Barta bounds for the 7hδ level of He⁺ beside an antiproton at R = 40

An electron in ℝ³ has H = −½Δ − 2/r_A + 1/r_B in atomic units, with A and B fixed 40 apart. With ξ = (r_A+r_B)/40 and η = (r_B−r_A)/40, 7hδ is ρ²e^(2iφ)f(ξ)g(η), in cylindrical ρ and φ, where f has one node and g has 3 nodes. We enclose its energy E without any integral.

Bounds are rounded outwards (lower ones down, upper ones up). Gaps come from the printed bounds.

For E = −(1/800)p², 2r_Ar_B(H−E) acts on fg as the sum of
X = −(ξ²−1)∂² − 6ξ∂ + p²(ξ²−1) − 40ξ and Y = −(1−η²)∂² + 6η∂ + p²(1−η²) − 120η.
X's second eigenvalue α and Y's fourth β grow with p and cancel at 7hδ, so α + β ≥ 0 at some p proves E ≥ −(1/800)p². Barta's inequality, applied between the nodes, keeps them within the ranges of Xf/f and Yg/g for trial functions with the right numbers of nodes. These ratios have poles unless Xf and Yg vanish at the nodes.

From below, take p = 3.685, t = (ξ−1)/(ξ+1) in [0,1), and f = (ξ+1)^(2.4275) e^(−3.685ξ)h(t). Then Xf/f has the term (7.37×5.4275 − 40)ξ ≥ 0.000675, and the rest is −25.1732 − 10.7478t − [t(1−t)²h″ + (3 − 11.885t − 5.855t²)h′]/h. Put h = (t−0.23233)exp(∫v dt) with v ≈ 0.2822, which makes Xf vanish at 0.23233. That makes the rest
−13.1071 − 0.6206t + 1.2472t² − 0.0796t³,
whose turning and end values are −13.1071 at t = 0, −13.1856 at 0.26 and −12.5602 at 1. Adding the ξ term's 0.000675, α ≥ −13.185.
Put g = (η−0.4379)(η−0.7268)(η−0.9021)exp(∫v dη) with v = ℓ + (η−0.4379)(η−0.7268)(η−0.9021)(−0.327), where ℓ ≈ 7.9585 − 1.8413η + 0.4632η² has the least degree that makes Yg vanish at 0.4379, 0.7268 and 0.9021. Then Yg/g = 13.5792 − 120η − 13.5792η² − (1−η²)(62.5521 − 34.5848η + 22.6018η² − 10.4805η³ + 2.7943η⁴ − 0.7449η⁵ + 0.1069η⁶) + 6η(8.0524 − 2.2889η + 1.1390η² − 0.327η³) − (−62.3910 − 36.0783η + 8.0665η² − 5.4824η³ + 1.962η⁴), the last bracket coming from differentiating the factor (η−0.4379)(η−0.7268)(η−0.9021). That is
13.4181 − 1.0225η + 4.5710η² − 11.7877η³ + 15.8835η⁴ − 9.7356η⁵ + 2.6874η⁶ − 0.7449η⁷ + 0.1069η⁸,
whose turning and end values are 59.9577 at η = −1, 13.3006 at 0.47, 13.3984 at 0.92 and 13.3761 at 1. So β ≥ 13.300, α + β ≥ 0.115, and E ≥ −(1/800)(3.685)² ≥ −0.016975. Here and below, coefficients are shown rounded, but each step and value uses the exact ones.

From above, take p = 3.63, and f = (ξ+1)^(2.509) e^(−3.63ξ)h(t). Then Xf/f has the term (7.26×5.509 − 40)ξ ≤ −0.00466, and the rest is −25.742 − 11.313t − [t(1−t)²h″ + (3 − 11.502t − 6.018t²)h′]/h. Put h = (t−0.2379)exp(∫v dt) with v ≈ 0.278, which makes Xf vanish at 0.2379. That makes the rest
−13.967 − 1.190t + 1.273t² − 0.077t³,
whose turning and end values are −13.967 at t = 0, −14.253 at 0.49 and −13.961 at 1. Adding the ξ term's −0.00466, α ≤ −13.96.
Put g = (η−0.438)(η−0.727)(η−0.902)exp(∫v dη) with v = ℓ + (η−0.438)(η−0.727)(η−0.902)(−2.426), where ℓ ≈ 7.737 − 1.060η − 0.163η² has the least degree that makes Yg vanish at 0.438, 0.727 and 0.902. Then Yg/g = 13.177 − 120η − 13.177η² − (1−η²)(66.746 − 64.210η + 93.757η² − 83.439η³ + 44.799η⁴ − 23.540η⁵ + 5.885η⁶) + 6η(8.434 − 4.382η + 4.852η² − 2.426η³) − (−66.019 − 22.459η − 0.877η² − 19.080η³ + 14.556η⁴)
= 12.450 + 17.271η − 65.602η² + 67.418η³ + 19.846η⁴ − 59.900η⁵ + 38.913η⁶ − 23.540η⁷ + 5.885η⁸,
whose turning and end values are 10.242 at η = −1, −34.754 at −0.76, 13.838 at 0.19, 12.890 at 0.55, 13.657 at 0.86 and 12.742 at 1. So β ≤ 13.84, α + β ≤ −0.12, and E ≤ −(1/800)(3.63)² ≤ −0.01647.

At p = 3.685, α's floor −13.185 becomes −20.71 with the node 0.23233 at 0.22233 and −15.21 with the node 0.23233 at 0.24233. At p = 3.685, β's floor 13.300 becomes −16.62 with the node 0.4379 at 0.3879, −2385.03 with the node 0.4379 at 0.4879, −10509.67 with the node 0.7268 at 0.6768, −28809.34 with the node 0.7268 at 0.7768, −58577.54 with the node 0.9021 at 0.8521, −43239.07 with the node 0.9021 at 0.9521 and 13.07 without the coefficient −0.327. Without (ξ+1)^(2.4275), Xf/f would fall like −17.89ξ and give no bound.

Tuning p, the nodes and the polynomials in the two exponents, of the listed degrees in t and η, gives these bounds on E. It starts from a fit to the finite-difference results below. The slack is how far the floors lie under α and β at the true p.
degrees | lower | upper | gap/(−E) | slack under α, β | time
1, 3 | −0.0170 | −0.0154 | 9.5% | 0.03, 0.1 | 0.1 s
1, 4 | −0.01691 | −0.01657 | 2.0% | 0.03, 0.03 | 0.1 s
2, 5 | −0.016893 | −0.016829 | 0.38% | 0.004, 0.007 | 0.1 s
2, 6 | −0.016891 | −0.016873 | 0.11% | 0.004, 0.002 | 0.1 s
3, 7 | −0.0168884 | −0.0168837 | 0.028% | 2×10⁻⁵, 0.001 | 0.2 s
4, 9 | −0.01688782 | −0.01688730 | 0.0031% | 3×10⁻⁶, 6×10⁻⁵ | 0.3 s
5, 11 | −0.01688826 | −0.01688771 | 0.0033% | <10⁻⁶, 0.001 | 0.3 s

Finite differences, uncertified, give E ≈ −0.0168878 and α = −β ≈ −13.33, with f vanishing at t ≈ 0.233 and g vanishing at η ≈ 0.438, 0.727 and 0.902.